First stop band for sound in a laminate of five layers

Longitudinal waves cross an infinite laminate of period 1, obeying −(p u′)′ = λ w u with λ = (2πν)². Its layers have thicknesses d = 0.05, 0.25, 0.25, 0.15 and 0.3, moduli p = 50, 50, 1, 50 and 10, and densities w = 3, 5, 1.5, 1 and 5. Bound the frequencies ν₁ and ν₂ at the edges of the first gap.

Bounds are rounded outwards (lower ones down, upper ones up). Percentages come from the printed numbers, and those after “at least” are rounded down.

The edges are the two lowest antiperiodic eigenvalues λⱼ = 1/xⱼ, and by Hadamard's theorem the period's transfer matrix has (2 + tr T)/4 = Π(1 − λxⱼ). A layer with r = d/p, m = wd and φ² = λrm multiplies (u, pu′) by [[cos φ, r sin φ/φ], [−λm sin φ/φ, cos φ]]. The running product T is a power series with exact rational coefficients, shown here cut short and rounded:

through layer | r | m | T₁₁ | T₁₂ | T₂₁ | T₂₂
1 | 0.001 | 0.15 | 1 − 0.000075λ + 9.3750×10⁻¹⁰λ² | 0.001 − 2.5000×10⁻⁸λ | −0.15λ + 3.7500×10⁻⁶λ² | 1 − 0.000075λ + 9.3750×10⁻¹⁰λ²
2 | 0.005 | 1.25 | 1 − 0.00395λ + 2.6629×10⁻⁶λ² | 0.006 − 8.7333×10⁻⁶λ | −1.4λ + 0.0018683λ² | 1 − 0.00445λ + 3.1963×10⁻⁶λ²
3 | 0.25 | 0.375 | 1 − 0.400825λ + 0.0064899λ² | 0.256 − 0.0053087λ | −1.775λ + 0.074834λ² | 1 − 0.053575λ + 0.00061643λ²
4 | 0.003 | 0.15 | 1 − 0.406375λ + 0.0068050λ² | 0.259 − 0.0055273λ | −1.925λ + 0.13537λ² | 1 − 0.0922λ + 0.0014277λ²
5 | 0.03 | 1.5 | 1 − 0.486625λ + 0.020527λ² | 0.289 − 0.014346λ | −3.425λ + 0.79949λ² | 1 − 0.5032λ + 0.014791λ²

The full, unrounded product has
(2 + tr T)/4 ≈ 1 − 0.24745625 λ + 0.008829545 λ² − 0.0001222189 λ³ + 8.871310×10⁻⁷ λ⁴ − 3.962796×10⁻⁹ λ⁵ + …

The xⱼ are the Green's operator's eigenvalues, all positive, and Newton's identities give its traces sₙ = Σ xⱼⁿ:
s₁ = Σr Σm/4 = 0.289×3.425/4 = 0.24745625
s₂ ≈ 0.24745625 s₁ − 0.008829545 × 2 ≈ 0.04357551
s₃ ≈ 0.24745625 s₂ − 0.008829545 s₁ + 0.0001222189 × 3 ≈ 0.008964763
s₄ ≈ 0.24745625 s₃ − 0.008829545 s₂ + 0.0001222189 s₁ − 8.871310×10⁻⁷ × 4 ≈ 0.001860330
s₅ ≈ 0.24745625 s₄ − 0.008829545 s₃ + 0.0001222189 s₂ − 8.871310×10⁻⁷ s₁ + 3.962796×10⁻⁹ × 5 ≈ 0.0003863215

Since x₁ ≤ s₁, ν₁ ≥ 0.319 (Lyapunov, Krein). The ratio sₙ/sₙ₋₁ bounds x₁ from below, being a weighted mean of the xⱼ. Likewise the roots of (s₃ − xs₂)(s₅ − xs₄) = (s₄ − xs₃)² are Ritz values, and bound x₁ and x₂ from below. From these s₂ to s₅, x² − 0.224602x + 0.00351504 ≈ 0, so x₁ ≥ 0.20767 and x₂ ≥ 0.0169. Each leaves less of s₅ for the other: x₁⁵ + x₂⁵ ≤ s₅, with x₂ ≤ x₁, gives x₁ ≤ 0.20768 and x₂ ≤ 0.0372. The exact traces confirm all four. Without rounding, in terms of ν = 1/(2π√x), and ending at other traces, against a true gap of about 0.7957 (uncertified, from the roots of 2 + tr T):

last trace | ν₁ | ν₂ | share of the gap proved
1 | ≥ 0.319 | ≥ 0.452 | none
2 | [0.348, 0.380] | ≥ 0.475 | 11.9%
3 | [0.3491, 0.3509] | ≥ 0.631 | 35.2%
4 | [0.349238, 0.349297] | [0.798, 1.552] | 56.4%
5 | [0.3492411, 0.3492425] | [0.960, 1.224] | 76.8%
6 | [0.3492412, 0.3492413] | [1.05, 1.17] | 88.1%
7 | [0.3492412, 0.3492413] | [1.099, 1.154] | 94.2%
8 | [0.3492412, 0.3492413] | [1.125, 1.149] | 97.5%
9 | [0.3492412, 0.3492413] | [1.1368, 1.1462] | 99.0%

Nine traces take 22 ms and forbid 0.3492413 < ν < 1.1368, a band 106% as wide as its central frequency. By their upper bounds, the two edges supply at least 83% and 7.7% of s₁, and 99% and 0.079% of s₃. The travel time is Σ√(rm) ≈ 0.0122 + 0.0791 + 0.306 + 0.0212 + 0.212, so Bragg's condition gives ν ≈ 0.793, inside the gap.